Bound states of a waveguide link with two leads

· · A · · ·
↑ · B C · ·
D E F G H I
· J K · · ·
L M N · · ·
· · ↓ · · ·

The lettered columns are 4, 5, 4, 5, 5 and 4 wide, and the rows, from the top, 3, 5, 5, 4 and 4 high. Each arrow continues its row or column to infinity. With hard walls, bound the eigenvalues λₙ of −∇² below the continuum.

Bounds are rounded outwards (lower ones down, upper ones up). Gaps and binding energies come from the printed numbers.

The leads are 4 wide, so the continuum's edge is π²/16 = 0.6168503. Hersch's method gives each shared border its own number p, and adds p∫ψ² over that border to the energy on one side and −p∫ψ² on the other, which changes nothing in total. Each piece then separates into intervals with these Robin coefficients at their ends (∞ at walls), and λ₁ is at least the lowest piece's level. The table gives each interval's two coefficients and its ground state, with rounded constants and coordinates measured within the piece, and adds up the exact levels, each rounded down.

piece | x ends: ground state | y ends: ground state | level ≥
A | (∞, ∞): sin(πx/4) | (−0.72, ∞): sinh(0.699(3−y)) | 0.616 − 0.488 = 0.128
B | (∞, 0.03): sin(0.411x) | (−0.23, 0.72): sinh(0.195(5−y) + 0.28) | 0.168 − 0.039 = 0.129
C | (−0.03, ∞): sin(0.294(5−x)) | (−0.12, ∞): sin(0.211(5−y)) | 0.086 + 0.044 = 0.130
D | (∞, −0.4): sinh(0.356x) | (∞, 0.7): sin(0.504y) | −0.127 + 0.253 = 0.126
E | (0.4, −0.12): sin(0.0737x + 0.18) | (0.06, ∞): sin(0.348(5−y)) | 0.005 + 0.121 = 0.126
F | (0.12, 0.17): cos(0.256x − 0.44) | (0.13, 0.23): cos(0.247y − 0.48) | 0.065 + 0.060 = 0.125
G | (−0.17, 0.51): sinh(0.110(5−x) + 0.22) | (∞, 0.12): sin(0.376y) | −0.013 + 0.141 = 0.128
H | (−0.51, 0.53): sinh(0.510(5−x) + 2.0) | (∞, ∞): sin(πy/5) | −0.260 + 0.394 = 0.134
I | (−0.53, ∞): sinh(0.513(4−x)) | (∞, ∞): sin(πy/5) | −0.263 + 0.394 = 0.131
J | (∞, 0.04): sin(0.338x) | (0.16, −0.06): cos(0.116y − 0.94) | 0.114 + 0.013 = 0.127
K | (−0.04, ∞): sin(0.365(4−x)) | (0.21, −0.13): sinh(0.0812y + 0.41) | 0.133 − 0.007 = 0.126
L | (∞, −0.7): sinh(0.695x) | (∞, ∞): sin(πy/4) | −0.483 + 0.616 = 0.133
M | (0.7, 0.02): sin(0.259x + 0.35) | (∞, −0.16): sin(0.251y) | 0.066 + 0.062 = 0.128
N | (−0.02, ∞): sin(0.380(4−x)) | (0.7, −0.21): sinh(0.122y + 0.18) | 0.144 − 0.015 = 0.129

The leads at D and N, with p = −0.7, have π²/16 − 0.7² ≥ 0.126. So λ₁ ≥ 0.125.

Cutting off a lead 1.5 widths down with a Robin wall of coefficient κ leaves a tail that costs at least its threshold minus κ². So λₙ is at least the smaller of that and the cut region's n-th level, which finite elements bound by Lehmann–Goerisch. The same functions, with tails that decay at the rate κ, give upper bounds. Binding is the edge minus the upper bound.

n | κ | lower | upper | binding/edge | gap/binding
1 | 0.6857 | 0.146508 | 0.146510 | 76.2% | 0.00043%
2 | 0.6418 | 0.204769 | 0.204771 | 66.8% | 0.00049%
3 | 0.5502 | 0.313969 | 0.313972 | 49.1% | 0.00099%
4 | 0.4512 | 0.413142 | 0.413146 | 33.0% | 0.0020%
5 | 0.445 | 0.418701 | 0.418707 | 32.1% | 0.0030%
6 | 0.3333 | 0.505721 | 0.505724 | 18.0% | 0.0027%
7 | 0.3064 | 0.522902 | 0.522907 | 15.2% | 0.0053%
8 | 0.2737 | 0.541896 | 0.541903 | 12.1% | 0.0093%
9 | 0.07975 | 0.610476 | 0.610487 | 1.03% | 0.17%

Neumann cuts at the arrows' tails leave level 10 at or above 0.6768, so exactly nine levels lie below the edge. The maps give the trial probabilities in percent (uncertified), with the sign of ψ, or ± where both signs matter.

n = 1, with under 1% in the leads:
 ·  · <1  ·  ·  ·
 ·  ·  5  5  ·  ·
<1 16 25  9 <1 <1
 · 19 13  ·  ·  ·
<1  5  3  ·  ·  ·

n = 2, with under 1% in the leads:
  ·   ·  <1   ·   ·   ·
  ·   · +12 +19   ·   ·
 <1  −3 +10 +22  +1  <1
  · −14  −7   ·   ·   ·
 <1  −7  −5   ·   ·   ·

n = 3, with 1% in the leads:
  ·   ·  <1   ·   ·   ·
  ·   ·  −1  −5   ·   ·
 +4 +28 +10  −4  −1  <1
  ·  ±8  ±5   ·   ·   ·
 <1 −19 −14   ·   ·   ·

n = 4, with under 1% in the leads:
  ·   ·  −1   ·   ·   ·
  ·   · −18  ±7   ·   ·
 +1  ±1  −2 +32 +34  +4
  ·  <1  <1   ·   ·   ·
 <1  <1  <1   ·   ·   ·

n = 5, with 2% in the leads:
  ·   ·  <1   ·   ·   ·
  ·   ·  +5 +11   ·   ·
+19 +24 −22  ±3  <1  <1
  ·  +5  −7   ·   ·   ·
 <1  +2  <1   ·   ·   ·

n = 6, with 3% in the leads:
  ·   ·  +1   ·   ·   ·
  ·   · +10  +5   ·   ·
−11  ±5  ±4 −11 +24 +13
  ·  +4  +2   ·   ·   ·
 <1  −3  −4   ·   ·   ·

n = 7, with 7% in the leads:
  ·   ·  <1   ·   ·   ·
  ·   ·  +4  −4   ·   ·
 +9  ±5  +5  −5 +12  +9
  · −15  ±2   ·   ·   ·
 <1  ±4 +19   ·   ·   ·

n = 8, with 1% in the leads:
  ·   ·  <1   ·   ·   ·
  ·   ·  ±2  −8   ·   ·
 −1  ±1 ±11  ±2  +2  +2
  ·  ±9 −18   ·   ·   ·
 +6 +31  −6   ·   ·   ·

n = 9, with 49% in the leads:
  ·   ·  <1   ·   ·   ·
  ·   ·  <1  <1   ·   ·
+13 −12  ±3  ±1  ±1  +1
  ·  ±3  +6   ·   ·   ·
 <1  ±1 −10   ·   ·   ·